Raising a lower bound one Pauli string at a time: 10 electrons in 8 orbitals of nitrosomethane

Nitrosomethane (CH₃NO, SMILES CN=O). Its heavy atoms lie in the xy plane. Bond lengths in Å: N–O 1.21; C–H4, C–H5 1.09. We keep 10 electrons in 8 delocalized RHF/cc-pVDZ orbitals, named by their main parts, and freeze the other 14. Filled in the mean field: 1 = sp(O), 2 = σ(C–H4) + σ(C–H5), 3 = σ(C–H4) − σ(C–H5) − πz(N–O), 4 = p(O), 5 = σ(C–H4) − σ(C–H5) + πz(N–O). Empty: 6 = πz*(N–O), 7 = σ*(C–H4) + σ*(C–H5), 8 = σ*(C–H4) − σ*(C–H5).

We keep only the states in which each of the orbital pairs (2, 7), (3, 8) and (5, 6) holds one up and one down electron. Orbitals 1 and 4 stay full. Each electron is then a qubit, which is 0 in the first orbital of its pair and 1 in the second. Qubits 1, 2 and 3 are the pairs' up electrons, and 4, 5 and 6 their down electrons. Leaving out states can only raise the energy, so a lower bound for these qubits is not one for the whole active space. In Pauli strings, with rounded coefficients in millihartree and without its constant or any very small terms, H is defined as the average of this sum and its image under the exchange of qubits 1 ↔ 4, 2 ↔ 5 and 3 ↔ 6:
−6 X1 − 926 Z1 + 13 X2 − 831 Z2 + 79 X3 − 323 Z3 + 4 X1X2 − 25 X1Z2 − 40 Y1Y2 − 11 Z1X2 − 41 Z1Z2 + 26 X1X3 + 24 X1Z3 + 4 Y1Y3 − 2 Z1X3 − 12 Z1Z3 + 113 X1X4 + 14 X1Z4 + 10 Z1Z4 + 119 X1X5 − 12 X1Z5 + 4 Z1X5 + 5 Z1Z5 + 5 X1Z6 + 4 Z1X6 + 4 Z1Z6 + 39 X2X3 + 19 Y2Y3 − 22 Z2X3 − 57 Z2Z3 + 68 X2X5 − 23 X2Z5 + 29 Z2Z5 − 28 X2X6 + 15 X2Z6 − 35 Z2X6 − 36 Z2Z6 + 114 X3X6 − 24 X3Z6 + 32 Z3Z6

E₀ is the lowest eigenvalue of this H. Its energy is linear in the moments, the expectation values of Pauli strings. As H is real, we can take the state to be real, so that strings with an odd number of Y's have moment zero. We also average the state over the exchange, so that a string and its image have the same moment. Minimizing ⟨H⟩ over all values of the moments that meet a chosen set of necessary conditions is a semidefinite program, and gives a lower bound (the moment or sum-of-squares hierarchy, or bootstrap).

The conditions that we impose are:
- Box bounds: every moment is within ±1.
- The square O†O has ⟨O†O⟩ ≥ 0 for every real combination O of the operators in a chosen basis, so that their moment matrix ⟨A†B⟩ is positive semidefinite. The basis can hold 1 and any string on one or two qubits, times i if it has an odd number of Y's. Products follow from X² = Y² = Z² = 1, XY = iZ, YZ = iX and ZX = iY. A moment enters the program when it first appears in H or in a condition, so a larger basis can bring new unknowns. So we test a candidate on the known part of its matrix, leaving out the operators whose products with it are new moments.

This H is small enough to diagonalize, so we do that first. To make a trial state, we take the main kets of the exact lowest state, and optimize and round their amplitudes. This trial state, which we don't normalize, gives an upper bound. Its kets give the qubits in order, with Z = 1 on 0 and Z = −1 on 1.
ψ = 500|000000⟩ − 67|001001⟩ − 29|100100⟩ − 18|010010⟩ − 16|010100⟩ − 16|100010⟩ + 9|001010⟩ + 9|010001⟩ − 7|011000⟩ − 7|000011⟩ − 5|101000⟩ − 5|000101⟩ + 4|101101⟩ − 3|110000⟩ + 3|001000⟩ + 3|001100⟩ − 3|000110⟩ + 3|000001⟩ + 3|100001⟩ + 3|011011⟩ + 2|110110⟩ + 2|011101⟩ + 2|101011⟩ − |101001⟩ − |001101⟩
Its energy is U ≈ −2175.524, and its correlation energy, counted from its first ket, is 30. By the gap we mean U minus the lower bound, and by a gain or loss a rise or fall of the lower bound. We also use E₀ to judge our progress and decide when to stop.

We start with these operators in the basis:
Basis: 1, X1, iY1, Z1, X2, iY2, Z2, X3, iY3, Z3, X4, iY4, Z4, X5, iY5, Z5, X6, iY6, Z6
The bound is then −2185.35.

At each step we look for single operators or small groups that would rule out the current minimizer, and shortlist them, mainly by cheap estimates that use ψ. We try each candidate by solving again, and keep the one that raises the bound most per operator. Those that we show or work through are picked afterwards: the winner, and a sample that favours large gains and violations. Choices are made before rounding, and ties or very near ties are broken arbitrarily. Gains, losses and computed bounds follow from the rounded gaps, so a very small gain or loss shows as zero. Moments, matrix entries, weights and other diagnostics are each rounded from unrounded values, so they can disagree in the last digits, or show as zero when small. Numbers are computed in floating point unless they are called proved. Proved bounds are rounded outwards, and the windows between them come from the printed numbers, as do percentages. By the minimizer we mean the optimal moments, taken near their analytic centre if they aren't unique.

The dual solution is a certificate: it writes ⟨H⟩ as the bound plus nonnegative terms, such as weighted squares. A term's slack is its value in ψ, so the slacks add up to the gap and show where the bound, or ψ, falls short. In a tight certificate, an operator's square can therefore have a large weight only if the operator nearly annihilates ψ. A certificate's split into squares isn't unique, so squares that we quote in different places can come from different splits. If a square averages to −v at the minimizer, forcing it up to zero should raise the bound by about kv²/2, where k is its stiffness. A new operator often gains more than that, since it allows other squares too. One extra solve gives the stiffness of every square: 1/k = gᵀ(∇²Φ)⁻¹g, where g is the gradient of that average with respect to the independent moments, and Φ = −μ Σ log det is the interior-point solver's barrier, summed over the blocks and scalar inequalities, at the central path's point with μ = gap/200.

Step 1. The gap is 9.83. We try 30 candidates, and show 12.
Terms with most slack, taking at most one from each block: the square of Z3 + Z6 − 0.71 Z2 − 0.71 Z5 + … with weight 18 has 5.3.
(a) The minimizer has ⟨Z3Z6⟩ = 0.72 (1.00 in ψ), ⟨Z3⟩ = 0.93, ⟨X3X6⟩ = −0.37 and ⟨Y3Y6⟩ = 0.37. For O = Z3 + Z6 + 0.7 iX3Y6 − 1.7,
⟨O†O⟩ = 5.38 + 2⟨Z3Z6⟩ − 1.4⟨Y3Y6⟩ − 6.8⟨Z3⟩ + 1.4⟨X3X6⟩ = 5.38 + 1.44 − 0.52 − 6.32 − 0.52 = −0.54, against 0.087 in ψ.
Adding iX3Y6 would bring in 4 new moments, and give the enlarged matrix the lowest eigenvalue −0.18, whose eigenvector's square has stiffness 540, which suggests a gain of 8.7. It gains 7.72.
(b) The minimizer has ⟨Z1Z3⟩ = 0.974 (0.955 in ψ). For O = Z3 − 0.9 Z1 + 0.4 iY3X6,
⟨O†O⟩ = 1.97 − 1.8⟨Z1Z3⟩ + 0.8⟨X3X6⟩ = 1.970 − 1.753 − 0.296 = −0.079, against 0.040 in ψ.
Adding iY3X6 would bring in 4 new moments, and give eigenvalue −0.18 and stiffness 540, so we expect 8.7. It gains 7.72.
Gains from other candidates: Z1X3 → 1.41; Z1X3, X3Z5 and X3Z6 → 7.77; iZ1Y3 → 1.45; Z1X6 and iZ1Y6 → 1.50; Z1Z6 → 1.46; Z2X3, X3Z5 and X3Z6 → 8.00; X3X6 → 5.71; Y3Y6 → 5.54; iY3Z6 → 5.85; Z3X6 → 5.81.
We keep iX3Y6. The new certificate has iX3Y6 in the square of Z6 − 0.33 Z5 + 0.32 iX3Y6 − 0.61 + …, with weight 77, and its cross terms with iX3Y6 supply 49 of the coefficient 114 of ⟨X3X6⟩ in ⟨H⟩.

Step 2. The gap is 2.114. We try 30 candidates, and show 11.
Terms with most slack: the square of Z5 + 0.9 Z2 − 0.66 Z1 − 0.61 Z4 + … with weight 16 has 0.7.
(a) The minimizer has ⟨Z1Z4⟩ = 0.954 (1.00 in ψ) and ⟨Z1⟩ = 0.989. For O = Z1 + Z4 − Z1Z4 − 1,
⟨O†O⟩ = 4 + 4⟨Z1Z4⟩ − 8⟨Z1⟩ = 4.000 + 3.816 − 7.912 = −0.096, against 0.054 in ψ.
Adding Z1Z4 would bring in 4 new moments, and give eigenvalue −0.023 and stiffness 8000, so we expect 2.1. It gains 0.425.
(b) The minimizer has ⟨Z1Z2⟩ = 1.000 (0.985 in ψ) and ⟨Y1Y4⟩ = 0.13. For O = iY4 + X4Z5 − 0.1 iY1,
⟨O†O⟩ = 2.01 − 2⟨Z1Z2⟩ − 0.2⟨Y1Y4⟩ = 2.0100 − 2.0000 − 0.0260 = −0.0160, against 0.016 in ψ.
Adding X4Z5 would bring in 8 new moments, and give eigenvalue −0.012 and stiffness 37000, so we expect 2.7, except that a gain can't exceed the gap. It gains 0.886.
Gains from other candidates: iX1Y4 → 0.748; Y1Y4 → 0.623; Z1X4 → 0.800; iZ1Y4 → 0.827; X1Z5 → 0.778; Z1X5 and iZ1Y5 → 0.814; iZ1Y5 → 0.805; iY2Z4 → 0.805; Z2X4 → 0.779.
We keep X4Z5. The new certificate has X4Z5 in the square of iY4 + 0.92 X4 − 0.12 iY1 + 0.07 X4Z5 + …, with weight 352.

Step 3. The gap is 1.228. We try 29 candidates, and show 7.
Terms with most slack: the square of Z6 − 0.96 Z5 − 0.73 Z2 + 1.19 + … with weight 17 has 0.58.
The minimizer has ⟨Z1Z4⟩ = 0.958 (1.00 in ψ), ⟨Z1⟩ = 0.990, ⟨X1X4⟩ = −0.12 and ⟨Y1Y4⟩ = 0.12. For O = X1 + 0.5 iY1 − 0.5 X1Z4 − 0.1 iY4,
⟨O†O⟩ = 1.51 − 2⟨Z1⟩ + 0.5⟨Z1Z4⟩ − 0.1⟨Y1Y4⟩ + 0.1⟨X1X4⟩ = 1.5100 − 1.9800 + 0.4790 − 0.0120 − 0.0120 = −0.0150, against 0.0027 in ψ.
Adding X1Z4 would bring in 7 new moments, and give eigenvalue −0.011 and stiffness 28000, so we expect 1.7, except that a gain can't exceed the gap. It gains 0.383.
Gains from other candidates: X1Z4 and iY1Z4 → 0.404; Z1X4 → 0.354; Z1Z4 → 0.214; X2Z5 → 0.370; iY2Z5 → 0.375; Z2X5 → 0.368.
We keep X1Z4. The new certificate has X1Z4 in the square of iY4 + 0.91 X4 − 0.16 X1 + 0.14 X1Z4 + …, with weight 312, and its cross terms with X1Z4 supply 88 of the coefficient 113 of ⟨X1X4⟩ in ⟨H⟩.

Step 4. The gap is 0.845. We try 30 candidates, and show 12.
Terms with most slack: the square of Z6 − 0.97 Z5 − 0.72 Z2 + 0.62 + … with weight 22 has 0.51.
The minimizer has ⟨Z2Z5⟩ = 0.972 (0.994 in ψ), ⟨Z2⟩ = 0.9926, ⟨X2X5⟩ = −0.085 and ⟨Y2Y5⟩ = 0.084. For O = X5 + 0.5 iY5 − 0.5 Z2X5 − 0.1 iY2,
⟨O†O⟩ = 1.51 − 2⟨Z2⟩ + 0.5⟨Z2Z5⟩ − 0.1⟨Y2Y5⟩ + 0.1⟨X2X5⟩ = 1.5100 − 1.9852 + 0.4860 − 0.0084 − 0.0085 = −0.0061, against 0.0039 in ψ.
Adding Z2X5 would bring in 8 new moments, and give eigenvalue −0.0061 and stiffness 34000, so we expect 0.63. It gains 0.366.
Gains from other candidates: iY1Z4 → 0.021; Z2X4 → 0.091; Z2Z4 → 0.033; X2X5 → 0.196; X2Z5 → 0.365; X2Z5 and iY2Z5 → 0.377; iY2Z5 → 0.364; iZ2Y5 → 0.364; Z2Z5 → 0.217; iZ2Y6 → 0.106; Z3Z6 → 0.068.
We keep Z2X5.

Step 5. The gap is 0.479. We try 30 candidates, and show 6.
Terms with most slack: the square of Z6 + 0.51 iY6 + 0.5 X6 − 0.58 + … with weight 69 has 0.25.
add | lowest eigenvector of the enlarged matrix | eigenvalue −v | eigenvector's square in ψ | k | kv²/2 | gain
iZ1Y5 | 0.8 iY5 + 0.5 X5 − 0.3 iZ1Y5 + 0.1 X4 + … | −0.0023 | 0.00081 | 62000 | 0.16 | 0.059
Z1Z5 | 0.5 Z5 − 0.5 Z1Z5 + 0.5 Z1 − 0.5 + … | −0.0063 | 0.0041 | 6200 | 0.12 | 0.038
iZ2Y3 | 0.8 X3 + 0.4 iY3 + 0.4 iZ2Y3 + 0.2 X6 + … | −0.0015 | 0.0014 | 140000 | 0.16 | 0.120
Z2Z4 | 0.5 Z2 − 0.5 Z2Z4 + 0.5 Z4 − 0.5 + … | −0.0063 | 0.0041 | 4800 | 0.10 | 0.028
Z3Z4 | 0.5 Z3Z4 − 0.5 Z3 − 0.4 Z4 + 0.4 + … | −0.0034 | 0.00071 | 2000 | 0.012 | 0.016
iZ5Y6 | 0.8 X6 + 0.4 iY6 + 0.3 iZ5Y6 + 0.2 X3 + … | −0.0015 | 0.0014 | 150000 | 0.17 | 0.107
We keep iZ2Y3. The new certificate has iZ2Y3 in the square of X3 + 0.81 iY3 + 0.16 iZ2Y3 − 0.12 Z3 + 0.31 + …, with weight 106, and its cross terms with iZ2Y3 supply −4.1 of the coefficient −22 of ⟨Z2X3⟩ in ⟨H⟩.

Step 6. The gap is 0.359. We try 29 candidates, and show 7.
add | eigenvector | −v | in ψ | k | kv²/2 | gain
iX1Y2, iY1X2 | 0.5 Z1 − 0.4 Z2 + 0.4 iX1Y2 − 0.4 iY1X2 + … | −0.0035 | 0.0011 | 7100 | 0.043 | 0.038
iY1Z4 | 0.7 X1Z4 + 0.5 iY1Z4 + 0.3 Z5 − 0.2 Z2 + … | −0.0026 | 0.0015 | 2700 | 0.009 | 0.018
X1Z5, iY1Z5 | 0.5 X1Z5 + 0.5 iY1Z5 − 0.5 X1 − 0.5 iY1 + … | −0.0066 | 0.00030 | 1100 | 0.024 | 0.038
Z2X3 | 0.5 iY3 + 0.4 Z2X3 + 0.4 iZ2Y3 + 0.4 X3 + … | −0.0010 | 0.00035 | 38000 | 0.019 | 0.022
iY2Z4 | 0.6 iY2 + 0.4 X1 − 0.4 X1Z4 − 0.3 iY2Z4 + … | −0.0017 | 0.00068 | 15000 | 0.022 | 0.016
Y3Y6 | 0.5 Z6 + 0.5 iX3Y6 − 0.3 Y3Y6 − 0.4 + … | −0.00031 | 0.00049 | 350000 | 0.017 | 0.035
Z4Z5 | 0.5 X1 + 0.4 Z4Z5 − 0.4 Z5 − 0.3 X1Z4 + … | −0.0036 | 0.0011 | 1200 | 0.008 | 0.010
We keep Y3Y6. To see why Y3Y6 and iX3Y6 go together, note that Y3Y6|000000⟩ = iX3Y6|000000⟩. So this ket of ψ is annihilated by Y3Y6 − iX3Y6. Its square averages to 0.073 in ψ, against 1.0 for Y3Y6 alone. The new certificate has Y3Y6 in the square of Z6 + 0.81 iX3Y6 + 0.75 X6 − 0.5 Y3Y6 + …, with weight 44.

Step 7. The gap is 0.324. We try 29 candidates, and show 9.
Terms with most slack: the square of Z6 + 0.71 iY6 + 0.7 X6 − 0.72 + … with weight 48 has 0.13.
add | eigenvector | −v | in ψ | k | kv²/2 | gain
iX1Y5 | 0.6 Z5 + 0.5 Z1 − 0.3 Z4 + 0.07 iX1Y5 + … | −0.0044 | 0.0038 | 3400 | 0.033 | 0.030
X1Z5, iY1Z5 | 0.5 X1Z5 + 0.5 iY1Z5 − 0.5 X1 − 0.5 iY1 + … | −0.0075 | 0.00024 | 1100 | 0.031 | 0.041
X1Z5, iY1Z5, Z4Z5 | 0.5 X1 − 0.5 X1Z5 + 0.5 iY1 − 0.5 iY1Z5 + … | −0.0082 | 0.00026 | 1400 | 0.047 | 0.042
iY1X5 | 0.6 Z5 + 0.6 Z1 − 0.4 Z3 + 0.08 iY1X5 + … | −0.0040 | 0.0037 | 2800 | 0.022 | 0.028
Z1X5 | 0.8 X5 + 0.5 iY5 − 0.3 Z1X5 + 0.1 X4Z5 + … | −0.0015 | 0.00088 | 11000 | 0.012 | 0.025
Z2X3 | 0.5 iZ2Y3 + 0.5 Z2X3 + 0.5 iY3 + 0.5 X3 + … | −0.0016 | 0.00036 | 69000 | 0.088 | 0.052
X2X4 | 0.5 Z4 + 0.5 Z2 − 0.4 Z1 − 0.07 X2X4 + … | −0.0031 | 0.0040 | 3000 | 0.014 | 0.009
X2Z4 | 0.7 X2 + 0.5 iY2 + 0.3 X1Z4 − 0.3 X2Z4 + … | −0.0017 | 0.00043 | 14000 | 0.020 | 0.019
Z2X4, iZ2Y4 | 0.5 Z2X4 + 0.5 iZ2Y4 − 0.5 X4 − 0.5 iY4 + … | −0.0075 | 0.00023 | 1100 | 0.031 | 0.038
We keep Z2X3. Note that Z2X3|000000⟩ = −iY3|000000⟩. So this ket of ψ is annihilated by Z2X3 + iY3. Its square averages to 0.083 in ψ, against 1.0 for Z2X3 alone. The new certificate has Z2X3 in the square of X2 + iY2 + 0.5 iY3 + 0.4 Z2X3 + …, with weight 48, and its cross terms with Z2X3 supply all of the coefficient 39 of ⟨X2X3⟩ in ⟨H⟩.

Step 8. The gap is 0.272. We try 31 candidates, and show 7.
add | eigenvector | −v | in ψ | k | kv²/2 | gain
Z1Z2, Z2X4, iZ2Y4 | 0.5 X4 − 0.5 Z2X4 + 0.4 iY4 − 0.4 iZ2Y4 + … | −0.0073 | 0.00038 | 990 | 0.026 | 0.033
Z1Z3 | 0.5 Z1Z3 − 0.5 Z1 + 0.4 Z3 − 0.4 + … | −0.0021 | 0.0028 | 5300 | 0.012 | 0.008
iX1Y4 | 0.5 Z3 − 0.5 Z1 + 0.5 Z6 − 0.1 iX1Y4 + … | −0.0051 | 0.0040 | 3300 | 0.043 | 0.012
iY1X4 | 0.5 Z3 + 0.5 Z6 − 0.5 Z1 − 0.1 iY1X4 + … | −0.0050 | 0.0041 | 3500 | 0.044 | 0.013
iX1Y5 | 0.6 Z5 + 0.5 Z1 − 0.4 Z3 + 0.07 iX1Y5 + … | −0.0036 | 0.0038 | 2600 | 0.017 | 0.022
iY2Z4 | 0.6 iY2 + 0.4 X1 − 0.4 X1Z4 − 0.3 iY2Z4 + … | −0.0017 | 0.00065 | 15000 | 0.022 | 0.015
iZ4Y6 | 0.5 iY3 − 0.5 X6 + 0.4 X3 − 0.3 iZ4Y6 + … | −0.0013 | 0.0016 | 14000 | 0.012 | 0.020
We keep iX1Y5.

Step 9. The gap is 0.250. We try 29 candidates, and show 7.
add | eigenvector | −v | in ψ | k | kv²/2 | gain
iX1Y4 | 0.6 Z1 − 0.5 Z3 − 0.4 Z6 + 0.1 iX1Y4 + … | −0.0042 | 0.0018 | 2000 | 0.018 | 0.020
iY1X4 | 0.6 Z1 − 0.5 Z3 − 0.4 Z6 + 0.1 iY1X4 + … | −0.0043 | 0.0018 | 2100 | 0.019 | 0.023
Z1X6, Z3X6 | 0.7 X6 + 0.6 iY6 − 0.3 Z3X6 − 0.2 iY3 + … | −0.00039 | 0.00044 | 130000 | 0.010 | 0.024
iY2X4 | 0.6 Z6 − 0.5 Z4 − 0.4 Z2 − 0.05 iY2X4 + … | −0.00069 | 0.0032 | 3400 | 0.001 | 0.002
iX2Y5 | 0.6 Z5 − 0.5 Z3 − 0.3 Z6 + 0.06 iX2Y5 + … | −0.0022 | 0.0010 | 31000 | 0.075 | 0.042
iY2X5 | 0.6 Z5 − 0.5 Z3 − 0.3 Z6 + 0.06 iY2X5 + … | −0.0022 | 0.0012 | 24000 | 0.058 | 0.040
Z3X6 | 0.5 X6 − 0.5 iY3 + 0.4 iY6 − 0.3 Z3X6 + … | −0.00025 | 0.00010 | 430000 | 0.013 | 0.015
We keep iX2Y5.

Step 10. The gap is 0.208. We try 30 candidates, and show 6.
Terms with most slack: the square of X6 − 0.98 X2 + 0.95 iY6 − 0.94 iY2 + … with weight 43 has 0.06.
add | eigenvector | −v | in ψ | k | kv²/2 | gain
X1X5 | 0.4 iY4 − 0.4 X1X5 − 0.4 iX1Y5 + 0.4 X2 + … | −0.0051 | 0.0017 | 23 | <0.001 | 0.000
X2X5 | 0.5 iY4 − 0.4 X2X5 − 0.4 iX2Y5 + 0.4 X4 + … | −0.0049 | 0.0015 | 3.9 | <0.001 | 0.002
X3Z6 | 0.6 X3 + 0.5 iY3 − 0.4 iY6 − 0.3 X3Z6 + … | −0.00036 | 0.000081 | 390000 | 0.025 | 0.027
iY3Z6 | 0.7 X6 + 0.6 iY6 + 0.2 X3 − 0.2 iY3Z6 + … | −0.00017 | 0.00023 | 1200000 | 0.017 | 0.030
iY3Z6, iZ3Y6 | 0.5 iY6 + 0.5 iY3 + 0.4 X3 + 0.4 X6 + … | −0.00051 | 0.00016 | 120000 | 0.016 | 0.036
iY4Z5 | 0.6 X4Z5 + 0.5 iY4Z5 − 0.4 Z6 − 0.2 Z1 + … | −0.0025 | 0.0014 | 680 | 0.002 | 0.015
We keep iY3Z6.

In tables, O combines the new operators, and perhaps some already in the basis, so that its square has a negative average at the minimizer.

Steps 11 to 14, showing only what we keep:
step | gap | add | O | ⟨O†O⟩ | in ψ | gain
11 | 0.178 | Z1X4 | (no short one found with round coefficients and a sizeable violation) | – | – | 0.026
12 | 0.152 | iZ4Y6 | (no short one found with round coefficients and a sizeable violation) | – | – | 0.010
13 | 0.142 | iY4Z5 | (no short one found with round coefficients and a sizeable violation) | – | – | 0.008
14 | 0.134 | Y3Y5 | (no short one found with round coefficients and a sizeable violation) | – | – | 0.013

With 14 operators added, the bound is −2175.645 and the gap is 0.121. We stop here, because little is left to gain in this way.

Putting every allowed operator into the basis would leave a gap of 0.054.

The sum-of-squares certificate for the conditions that we chose, rounded to rational numbers and verified in exact arithmetic, proves E₀ ≥ −2175.645. These are some of its main squares:
weight | operator | slack
298 | X2 + 0.99 iY2 + 0.21 X4 + 0.15 iY4 + … | 0.022
236 | iY4 + X4 + 0.21 X5 + 0.18 iY5 + … | 0.016
196 | X1 + 0.99 iY1 + 0.1 Z1X4 − 0.1 iY5 + … | 0.013
132 | X5 + 0.96 iY5 − 0.24 iY4Z5 − 0.2 X4Z5 + … | 0.011
125 | X6 + 0.87 iY6 + 0.4 iX3Y6 + 0.36 Z6 + … | 0.026
15 | Z5 − 0.65 Z3 + 0.6 Z2 − 0.57 + … | 0.019
Note that X2|000000⟩ = −iY2|000000⟩. So this ket of ψ is annihilated by X2 + iY2. Its square averages to 0.011 in ψ, against 1.0 for X2 alone.
Note that iY4|000000⟩ = −X4|000000⟩. So this ket of ψ is annihilated by iY4 + X4. Its square averages to 0.018 in ψ, against 1.0 for iY4 alone.
Note that X1|000000⟩ = −iY1|000000⟩. So this ket of ψ is annihilated by X1 + iY1. Its square averages to 0.018 in ψ, against 1.0 for X1 alone.

With the trial state, we have proved −2175.645 ≤ E₀ ≤ −2175.523, a window of 0.122, or 0.41% of ψ's correlation energy. Our earlier diagonalization gave E₀ ≈ −2175.577, so the lower bound is off by 0.068 and the upper by 0.054.